Barta's bound for the Heisenberg model on an open chain of 9

For 9 spins 1/2, H = Σ Sᵢ·Sⱼ over 8 bonds: 1–2, 2–3, 3–4, 4–5, 5–6, 6–7, 7–8, 8–9. Bound the lowest energy E with total Sᶻ = 1/2, and the step from E to the lowest energy with Sᶻ = 3/2.

Bounds are rounded outwards (lower ones down, upper ones up) unless marked “about”. Errors and the step's range come from the printed bounds.

Rotating the sublattice {2,4,6,8} by π about z (Marshall) makes every exchange element −1/2, so E ≥ min Hψ/ψ for any ψ > 0 on the 126 configurations with 4 spins down. By Lieb–Mattis the ground state has spin (5 − 4)/2 = 1/2, so E is its energy. If a counts antiparallel bonds, ψ = 1 has Hψ/ψ = 2 − a. As a is at most 8 and averages 8×2×4×5/(9×8) = 40/9, −6 ≤ E ≤ −2.444.

Take ψ = tᵃ with t = 1.44. Exchanging an antiparallel bond's spins adds −½t^(the change in a) to the diagonal energy. The worst configuration at each a:
a | configurations | down spins of the worst | Hψ/ψ
8 | 1 | {2,4,6,8} | −2 − ½(2t⁻¹ + 6t⁻²) ≥ −4.142
7 | 8 | {1,4,6,8} | −1.5 − ½(t + 1 + t⁻¹ + 4t⁻²) ≥ −4.032
6 | 18 | {2,3,6,8} | −1 − ½(t² + t + 1 + t⁻¹ + 2t⁻²) ≥ −4.087
5 | 36 | {1,4,5,8} | −0.5 − ½(2t² + t + 1 + t⁻¹) ≥ −4.141
4 | 30 | {2,3,6,7} | −½(3t² + t) ≥ −3.831
3 | 24 | {1,2,5,6} | 0.5 − ½(3t²) ≥ −2.611
2 | 7 | {3,4,5,6} | 1 − ½(2t²) ≥ −1.074
1 | 2 | {1,2,3,4} | 1.5 − ½(t²) ≥ 0.463
So E ≥ −4.142. Raising t worsens the row a = 5, and lowering it a = 8. Numerically, those values of a hold 14% and 20% of the true state's weight.

For comparison, H is the sum of the stars of 2 bonds around {2,4,6,8}, with the minima −(2 + 2)/4, so E ≥ −4×1 = −4.

The eigenvector certifies −3.73633 ≤ E ≤ −3.73632. Barta's and Rayleigh's bounds, each optimized, with parameters counted after symmetry and errors relative to that upper end:
  tᵃ (1 parameter): −4.142 (11%) and −3.557 (4.8%)
  a factor per bond and site (8 parameters): −3.903 (4.5%) and −3.647 (2.4%)
  + pairs at distance 2 (12 parameters): −3.856 (3.2%) and −3.710 (0.70%)
  + all pairs (19 parameters): −3.758 (0.58%) and −3.73605 (0.0072%)
Rayleigh's best t is about 1.779, and at its unrounded value Barta's bound is about −5.6.

With 3 spins down, such functions give [−3.019, −3.00573]. So by them alone the step lies between −3.019 + 3.73605 = 0.71705 and −3.00573 + 3.758 = 0.75227. That sector's eigenvector certifies [−3.00579, −3.00578], and the two eigenvectors narrow the difference to [0.73053, 0.73055].